How low can the lattice energy of rigid-ion Li₃TeCl be, over all crystal structures?

Ions are modelled as classical hard spheres with central point charges: Li⁺ of radius 0.75 Å, Te²⁻ of radius 2.2 Å and Cl⁻ of radius 1.8 Å. Two ions that don't overlap have the energy Z_i Z_j/r, with r in Å, so the unit is e²/(4πε₀ Å), about 14.4 eV. The radii only define a model, which needn't reproduce a real compound. Bound E₀, the infimum of the Ewald energy per formula unit over all periodic arrangements with the composition Li₃TeCl, at any density and with any cell.

Bounds are rounded outwards (lower ones down, upper ones up), and the separate crystals' energies up. Gaps come from the printed bounds, as does the final percentage saved, which is rounded up.

Onsager spreads each charge over its ion's surface. By Newton's theorem no pair energy changes, and the total with the self-energies Z²/(2R) is a nonnegative field energy. So E₀ ≥ −(3/0.75 + 4/2.2 + 1/1.8)/2 ≈ −(4 + 1.8182 + 0.5556)/2 ≥ −3.187. Shells of like sign may overlap, since that only lowers their repulsion. So the cations' shells can grow by δ if the anions' shrink by δ. The best δ solves 3/(0.75 + δ)² = 4/(2.2 − δ)² + 1/(1.8 − δ)², and δ = 0.49 gives E₀ ≥ −(3/1.24 + 4/1.71 + 1/1.31)/2 ≈ −(2.4194 + 2.3392 + 0.7634)/2 ≥ −2.761.

The contact distances are Li–Li 1.5, Li–Te 2.95, Li–Cl 2.55, Te–Te 4.4, Te–Cl 4, Cl–Cl 3.6, and the radius ratios are 0.34 and 0.42. Each structure type (or its antitype) below has its free parameters tuned within a range and is shrunk until ions touch. Only the nearest shells are listed.
type | Te around Li | Cl around Li | touching, to 0.5% | volume (Å³) | E, at most
tilted perovskite (c/a = 2.3) | 1 at 2.95, 2 at 3.48 | 2 at 2.55, 2 at 5.06 | Li–Te, Li–Cl | 121 | −2.2557
ilmenite (c/a = 2.51) | 2 at 2.95, 1 at 4.35 | 1 at 2.59, 1 at 2.76 | Li–Te, Te–Te, Te–Cl | 131 | −2.2341
cubic perovskite | 4 at 3.61, 8 at 6.25 | 2 at 2.55, 8 at 5.70 | Li–Cl | 133 | −2.1407
BaNiO₃ (c/a = 1) | 2 at 3.61, 2 at 4.30 | 2 at 2.55, 2 at 5.69 | Li–Cl, Cl–Cl | 162 | −2.0214
The first is R-3c (hexagonal axes) with a = 7.143 and c/a = 2.3, Te at (0, 0, 1/4), Cl at (0, 0, 0), Li at (0.413, 0, 1/4). Separate crystals, Li₂Te (fluorite type, −1.7080) + LiCl (rock salt type, −0.6853), give −2.3933, which is lower.
The tilted perovskite type lies 0.5053 above the better smearing bound. No shells overlap in it, so all of that is field energy.

More generally, replace each pair energy by a smooth h_ij(r) that is no larger beyond contact. If the matrix of Fourier transforms ĥ_ij(k) is positive semidefinite, the sum of h over all pairs and self-pairs is a sum of squares over k, so E₀ ≥ −[3h_LiLi(0) + h_TeTe(0) + h_ClCl(0)]/2. A semidefinite program takes h_ij as a Gaussian-smoothed pair energy plus a polynomial in r² times a Gaussian, and interval arithmetic verifies it. Its dual is the relaxed optimum, a set of neighbour shells (uncertified, and counted only above 0.02 neighbours) that no crystal need have. Gaps are relative to the best lattice energy found.
method | Te touching Li | Cl touching Li | h_LiLi(0), h_TeTe(0), h_ClCl(0) | lower bound | gap | seconds (per Gaussian width)
ionic radii | – | – | 1.333, 1.818, 0.556 | −3.187 | 33% | –
shifted radii | – | – | 0.80645, 2.33918, 0.76336 | −2.761 | 15% | –
degree 3 | 3.94 | 2.64 | 0.6946, 2.2406, 0.7314 | −2.528 | 5.6% | 1.6
degree 7 | 3.59 | 2.08 | 0.6357, 2.2738, 0.7448 | −2.4629 | 2.9% | 3.6
degree 15 | 3.54 | 2.04 | 0.6327, 2.2737, 0.7428 | −2.4573 | 2.7% | 3.6
degree 23 | 3.54 | 2.03 | 0.6331, 2.2721, 0.7424 | −2.4569 | 2.7% | 6.7
So −2.4569 ≤ E₀ ≤ −2.3933.

nearest shells | relaxed optimum | tilted perovskite type
Li around Li | 10.1 at 3.38, 16.8 at 5.22 | 4 at 3.48, 4 at 3.73
Te around Li | 3.54 at 2.95, 3.22 at 5.06 | 1 at 2.95, 2 at 3.48
Cl around Li | 2.03 at 2.55, 2.14 at 4.58 | 2 at 2.55, 2 at 5.06
Te around Te | 7.91 at 4.40, 6.93 at 6.36 | 6 at 4.95, 6 at 6.86
Cl around Te | 7.01 at 4.00, 4.35 at 5.95 | 2 at 4.11, 6 at 4.35
Cl around Cl | 1.53 at 3.60, 2.59 at 5.54 | 6 at 4.95, 6 at 6.86
Without the hard cores between like charges, the bound falls to −2.4688, and the optimum has Te–Te pairs at 4.36, Te–Cl pairs at 3.85 and Cl–Cl pairs at 3.35.

So forming Li₃TeCl from the separate crystals above can save at most 2.7% of their lattice energy.